Temple and Schur bounds for Ni₃Cu as a triangle with a dangling site

Sites 1, 2, 3 are Ni²⁺ (s = 1); site 4 is Cu²⁺ (s = 1/2). H = Σ J Sᵢ·Sⱼ over 4 bonds (model values, cm⁻¹):
J = 70 on 3–4
J = 22 on 1–2
J = 20 on 1–3
J = 10 on 2–3
Bound E(S), the lowest energy of total spin S, and find the ground state's spin.

Bounds are rounded outwards (lower ones down, upper ones up), and the squared elements w and the terms of Schur's sum are rounded up. Errors and differences come from the printed numbers.

With S(…) summing spins, H is H₀ = 70 S₃·S₄ + 10 S₂·S(3,4) + 20 S₁·S(2,3,4) plus V = 2 S₁·S₂ − 20 S₁·S₄ − 10 S₂·S₄. If S(3,4) and S(2,3,4) have spins a and b, H₀ has Kambe's levels ε = 30 a(a+1) − 5 b(b+1) + 10 S(S+1) − 126.25. Piece by piece,
  2 S₁·S₂ ≥ −2×1×(1 + 1) = −4
  −20 S₁·S₄ ≥ −20×1×(1/2) = −10
  −10 S₂·S₄ ≥ −10×1×(1/2) = −5
So V ≥ −4 − 10 − 5 = −19.

By Weyl, a sector's nth level is at least its nth ε − 19; ρ is this bound for n = 2. Its first Kambe state has ⟨H⟩ = η ≥ E, where each bond of V adds J × projection factors × the dot product of the groups it joins. V's squared elements w to other states follow from 6j symbols, and only nonzero ones are listed. Temple gives E ≥ η − Σw/(ρ − η) if η < ρ. The Schur complement gives E ≥ L if L < ρ and Σ w/(ε − 19 − L) ≤ η − L.

S = 1/2, 4 multiplets: (a, b) = (1/2, 3/2) at ε = −115, (1/2, 1/2) at −100, (3/2, 3/2) at −25, (3/2, 1/2) at −10.
  η = −115 + 2×(2/3)×(−5/2) − 20×(−1/9)×(−5/2) − 10×(−1/3)×(1/2) = −1100/9, between −122.2223 and −122.2222, and ρ = −119.
  To (1/2, 1/2) at −100: w = (3×2 − 20)²×2/81 < 4.84
  To (3/2, 3/2) at −25: w = (−2×20 + 3×10)²×5/81 < 6.173
  To (3/2, 1/2) at −10: w = 20²×1/81 < 4.939
  Temple: E ≥ −122.2223 − 15.952/3.2222 ≥ −127.173.
  Schur: L = −123.442 works, as 4.84/4.442 + 6.173/79.442 + 4.939/94.442 ≤ 1.0896 + 0.0778 + 0.0523 = 1.2197 ≤ 1.2197.

S = 3/2, 5 multiplets: (a, b) = (1/2, 3/2) at ε = −85, (1/2, 1/2) at −70, (3/2, 5/2) at −20, (3/2, 3/2) at 5, …
  η = −85 + 2×(2/3)×(−1) − 20×(−1/9)×(−1) − 10×(−1/3)×(1/2) = −782/9, between −86.8889 and −86.8888, and ρ = −89.
  To (1/2, 1/2) at −70: w = (3×2 − 20)²×5/81 < 12.1
  To (3/2, 5/2) at −20: w = 20²×3/10 = 120
  To (3/2, 3/2) at 5: w = (−4×20 + 15×10)²×1/405 < 12.1
  To (3/2, 1/2) at 20: w = 20²×5/162 < 12.35
  Temple fails, as η ≥ ρ.
  Schur: L = −92.69 works, as 12.1/3.69 + 120/53.69 + 12.1/78.69 + 12.35/93.69 ≤ 3.2792 + 2.2351 + 0.1538 + 0.1319 = 5.8 ≤ 5.8011.

Diagonalization certifies −122.5746 ≤ E(1/2) ≤ −122.5745. Errors from that upper end, relative to η − E ≈ −122.2222 + 122.5745 = 0.3523, with Schur and Ritz keeping the lowest Kambe states exactly:
  Weyl: ≥ −134 (3243%)
  Temple: ≥ −127.173 (1305%)
  1 state: ≥ −123.442 (246%), ≤ −122.2222 (100%)
  2 states: ≥ −122.621 (13%), ≤ −122.480 (27%)
  3 states: ≥ −122.605 (8.7%), ≤ −122.505 (20%)
Second-order perturbation theory, −122.2222 − 4.84/15 − 6.173/90 − 4.939/105 ≈ −122.660, is too low by 24% of η − E.

For other spins Weyl gives E(5/2) ≥ −54 from (1/2, 3/2), E(7/2) ≥ 81 from (3/2, 5/2). So S = 1/2 is lowest, by between −92.69 + 122.5745 = 29.8845 and −86.8888 + 122.5746 = 35.6858 cm⁻¹.